35 particles with the inverse-cube repulsion 1/r³ in a periodic 2D cell

35 identical classical particles lie in a periodic cell of area 35, which is a 60° rhombus. They and their images interact by v(r) = 1/r³. Enclose e₀, the least value of the energy per particle e.

Bounds, including those on the frustration, are rounded outwards (lower ones down, upper ones up). Gaps come from the printed bounds.

The edges are 6.357, 6.357, and the wave exp(2πik·x) with indices (n₁ n₂) has k² = q/30.311, where q = n₁² + n₂² − n₁n₂. Take Ewald's split v = s + w with s = ∫ exp(−τr²) τ^(1/2) dτ/Γ(3/2) over τ > π, and let a hat denote the Fourier transform. Then e = b + ½ Σ s(r) + ½ Σ m ŵ(k). The first sum is over a particle's partners and images, averaged over particles, and the second over k ≠ 0, with m = |Σ exp(2πik·x)|²/1225. The constant is b = [ŵ(0) − w(0)]/2 = 4.18879. Both sums are nonnegative, so e₀ ≥ 4.188.

A Bravais lattice fits if its reciprocal basis has integer indices with determinant ±35. The best found are:
basis | q | first three r (partners) | ½ Σ s | ½ Σ m ŵ | e, at most
(1 6) (6 1) | 31, 31 | 1.011 (4), 1.271 (2), 1.573 (2) | 0.1879 | 0.1197 | 4.4964
(5 0) (1 7) | 25, 43 | 0.908 (2), 1.191 (4), 1.752 (4) | 0.2483 | 0.1490 | 4.587
(5 5) (2 −5) | 25, 39 | 0.908 (2), 1.134 (2), 1.271 (2) | 0.251 | 0.151 | 4.591
(5 5) (4 −3) | 25, 37 | 0.908 (2), 1.105 (2), 1.371 (2) | 0.256 | 0.153 | 4.598
The best of 304 numerical descents is lower by 0.0193. A particle's nearest partners average 0.34 at 0.98, 0.69 at 1.00, 0.69 at 1.03, 1.03 at 1.05–1.06, 1.71 at 1.08–1.09 and 0.86 at 1.11–1.13, and its verified energy gives e₀ ≤ 4.4771.

Following Delsarte and Yudin, move a function g(x) = Σ g_k cos(2πk·x)/35 from the first sum to the second. Both stay nonnegative if g lies below s summed over images and g_k ≥ −ŵ(k), and the bound rises by [g₀ − g(0)]/2. Linear programs find g, and Taylor bounds on boxes prove the inequality. Gaps are relative to the 0.288 between b and the upper bound. Unused waves have g_k = 0, so their ½ Σ m ŵ is dropped, which is listed for the best trial on the same scale. The relaxed (dual) optimum can give an unused wave an impossible m ≤ −0.002, and the first with k² < 5.5 is named.
q up to | waves | lower bound | gap | dropped | violated | seconds
9 | 36 | 4.223 | 88% | 39% | m(4 2) = −0.23 | 0.2
19 | 72 | 4.304 | 60% | 37% | m(5 4) = −0.26 | 0.2
31 | 120 | 4.342 | 47% | 25% | m(7 6) = −0.082 | 0.3
67 | 252 | 4.4478 | 10% | under 0.1% | m(9 8) = −0.036 | 0.3
100 | 366 | 4.4493 | 9.7% | under 0.1% | m(12 9) = −0.0057 | 0.7
151 | 558 | 4.4495 | 9.6% | under 0.1% | m(13 12) = −0.013 | 0.7
So 4.4495 ≤ e₀ ≤ 4.4771.

Some waves of the best certificate, with m averaged over those related by symmetry (uncertified; 0 means zero within the solvers' tolerance):
indices | number | q | k | ŵ | ŵ + g_k | m, relaxed | m, trial
(1 1) | 6 | 1 | 0.182 | 6.68 | 7.20 | 0 | 4×10⁻⁵
(2 1) | 6 | 3 | 0.315 | 3.86 | 4.21 | 0 | 8×10⁻⁵
(2 2) | 6 | 4 | 0.363 | 3.10 | 3.38 | 0 | 6×10⁻⁵
(3 2) | 12 | 7 | 0.481 | 1.75 | 1.87 | 0 | 0.00017
(4 2) | 6 | 12 | 0.629 | 0.772 | 0.730 | 0 | 0.00031
(4 3) | 12 | 13 | 0.655 | 0.663 | 0.602 | 0 | 0.00045
(4 4) | 6 | 16 | 0.727 | 0.426 | 0.335 | 0 | 0.00074
(5 3) | 12 | 19 | 0.792 | 0.279 | 0.172 | 0 | 0.00097
(5 4) | 12 | 21 | 0.832 | 0.212 | 0.109 | 0 | 0.0023
(5 5) | 6 | 25 | 0.908 | 0.124 | 0.0305 | 0 | 0.015
(6 3) | 6 | 27 | 0.944 | 0.0950 | 0.012 | 0 | 0.012
(6 4) | 12 | 28 | 0.961 | 0.0834 | 0.0058 | 0 | 0.016
(6 5) | 12 | 31 | 1.011 | 0.0566 | 0 | 0.087 | 0.041
(6 6) | 6 | 36 | 1.090 | 0.0301 | 0 | 0.75 | 0.77
(7 4) | 12 | 37 | 1.105 | 0.0266 | 0 | 0.041 | 0.0094
(7 5) | 12 | 39 | 1.134 | 0.0207 | 0.0026 | 0 | 0.0074
(7 6) | 12 | 43 | 1.191 | 0.0127 | 0.0073 | 0 | 0.0095
(8 4) | 6 | 48 | 1.258 | 0.00691 | 0.013 | 0 | 0.0057
(7 7) | 6 | 49 | 1.271 | 0.00612 | 0.014 | 0 | 0.0021
(8 5) | 12 | 49 | 1.271 | 0.00612 | 0.015 | 0 | 0.0032
(8 6) | 12 | 52 | 1.310 | 0.00427 | 0.017 | 0 | 0.0046
Over all waves, and from unrounded values, the trial's ½ Σ (ŵ + g_k) m is 58% of the gap, with 7% from (3 2), and its pairs' s − g is the rest.

The infinite triangular crystal has e = 4.4464. This cell provably frustrates it, by between 0.0031 and 0.031 per particle.